Quantum bond vibrations in a C₂₂H₁₄ skeleton with five six-membered rings

In a Su–Schrieffer–Heeger model without Coulomb terms, 22 π electrons in all, each of spin ½, move on 22 carbon atoms, bonded along 1–2–3–4–5–6–7–8–9–10–11–12–13–14–15–16–17–18–1, 4–17, 6–15, 8–13, 9–22–21–20–19–10. The one-electron matrix h has −t on each of the 26 bonds, and each t is the coordinate of its own untruncated oscillator, with the potential (t − 1)²/κ and the quantum ω. In units of an unstrained bond's hopping, κ = 0.4 and ω = 0.05. Enclose the ground energy E, counted from the free oscillators' zero-point energy.

Bounds are rounded outwards (lower ones down, upper ones up), and both terms of a bond's energy are rounded so as to lower it. The tables' gaps come from the printed numbers.

At t = 1, det(x + h) = x²² − 26x²⁰ + 287x¹⁸ − 1769x¹⁶ + 6741x¹⁴ − 16603x¹² + 26804x¹⁰ − 28094x⁸ + 18448x⁶ − 7037x⁴ + 1330x² − 81. The occupied Hückel levels are −2.509, −2.303, −1.968, −1.633, −1.473, −1.350, −1.180, −1.087, −0.845, −0.687, −0.327, which before rounding give −30.726. A Lewis structure that doubles 1–18, 2–3, 4–17, 5–6, 7–8, 9–22, 10–19, 11–12, 13–14, 15–16, 20–21, at t = 1.4, gives E ≤ −11·2.4 = −26.4.

At any geometry the electrons' energy is at least −tr|X|, with X = h − μ, and tr|X| ≤ tr(A + XA⁻¹X)/2 for every matrix A > 0. That is quadratic in the t's, so H lies above a set of softened harmonic oscillators. For μ = 0 and a diagonal A, each atom adds −A/2. A bond gains −ct², with c the mean of 1/A on its two atoms, and its ground energy is −c/(1 − κc) + (ω/2)(√(1 − κc) − 1).
A = 1.9, as in McClelland's bound, gives E ≥ −22·0.95 − 26(0.6667 + 0.0028) = −38.307. Better, take A = 1.8 on the 14 atoms with two bonds and 2.2 on the eight atoms with three bonds:
seven bonds of type 2–2: c = 5/9, 1 − κc = 7/9, energy −0.7143 − 0.003
14 bonds of type 2–3: c = 50/99, 1 − κc = 79/99, energy −0.633 − 0.0027
five bonds of type 3–3: c = 5/11, 1 − κc = 9/11, energy −0.5556 − 0.0024
So E ≥ −(14·1.8 + 8·2.2)/2 − 7·0.7173 − 14·0.6357 − 5·0.558 = −38.1109.

From above, relaxing the bonds to t = 1 + κp, with p the bond order, moves the levels to −3.07, −2.83, −2.44, −2.04, −1.84, −1.69, −1.46, −1.33, −1.06, −0.89, −0.45, at an elastic cost of 3.735. From the unrounded levels, that determinant gives E ≤ −34.449, and mixing in states with one phonon and one electron–hole pair gives E ≤ −34.476 (70 ms). The unrounded levels' HOMO–LUMO gap goes from 0.654 to 0.899. The tables give upper minus lower bound relative to the upper bound's gain over Hückel, here 3.750. The choice A = |X|, with μ at the Fermi level, makes the inequality exact at one geometry. At the relaxed one its diagonal is 1.67, 1.67, 1.61, 1.97, 1.52, 1.97, 1.54, 1.93, 1.93, 1.96, 1.62, 1.62, 1.96, 1.53, 1.98, 1.52, 1.97, 1.61, 1.63, 1.68, 1.67, 1.64. The first two rows are worked above, and each later bound is a separate certificate with a full matrix A.
A | E ≥ | gap
a number | −38.307 | 102%
by number of bonds | −38.1109 | 97%
|X| with every t ≈ 1.24 | −34.593 | 3.1%
|X| at the relaxed geometry | −34.556 | 2.1%
optimized (10 ms) | −34.556 | 2.1%

At the relaxed geometry the comparison potential touches the true one and is convex, so for classical nuclei that geometry is the global minimum (to 10⁻⁶ in energy). The optimized A leaves frequencies of 0.75 to 0.90 times ω. Against the determinant it loses 0.107, 0.54% of that in the potential's minimum and 99.46% in zero-point energy, while the phonon admixture gains 0.027. Uncertified:
bonds | Hückel p | relaxed t | mean t in the lower bound
1–2 | 0.58 | 1.22 | 1.22
1–18, 2–3 | 0.74 | 1.30 | 1.30
3–4 | 0.53 | 1.21 | 1.21
4–5, 16–17 | 0.61 | 1.25 | 1.25
4–17 | 0.48 | 1.19 | 1.19
5–6, 9–22 | 0.60 | 1.24 | 1.24
6–7 | 0.56 | 1.22 | 1.22
6–15 | 0.47 | 1.19 | 1.19
7–8 | 0.66 | 1.27 | 1.27
8–9 | 0.44 | 1.17 | 1.17
8–13 | 0.49 | 1.19 | 1.19
9–10 | 0.55 | 1.23 | 1.22
10–11 | 0.49 | 1.18 | 1.18
10–19 | 0.58 | 1.24 | 1.23
11–12 | 0.79 | 1.32 | 1.32
12–13 | 0.49 | 1.18 | 1.19
13–14 | 0.64 | 1.27 | 1.26
14–15 | 0.57 | 1.22 | 1.22
15–16 | 0.59 | 1.24 | 1.24
17–18 | 0.53 | 1.20 | 1.21
19–20 | 0.70 | 1.28 | 1.28
20–21 | 0.63 | 1.25 | 1.25
21–22 | 0.69 | 1.28 | 1.28

one change | range of relaxed t | E ≥, relaxed A | E ≥, optimized A | E ≤ | gap
ω = 0.03 | as above | −34.514 | −34.514 | −34.466 | 1.3%
ω = 0.3 | as above | −35.089 | −35.070 | −34.595 | 12%
ω = 0.5 | as above | −35.515 | −35.466 | −34.673 | 20%
ω = 1 | as above | −36.580 | −36.410 | −34.827 | 39%
κ = 0.1 | 1.04 to 1.08 | −31.685 | −31.685 | −31.662 | 2.5%
κ = 0.2 | 1.09 to 1.16 | −32.642 | −32.642 | −32.599 | 2.3%
κ = 0.3 | 1.13 to 1.24 | −33.599 | −33.599 | −33.538 | 2.2%
κ = 1.2 | 1.44 to 2.03 | −42.224 | −42.222 | −42.028 | 1.7%
κ = 1.5 | 1.52 to 2.32 | −45.115 | −45.112 | −44.885 | 1.6%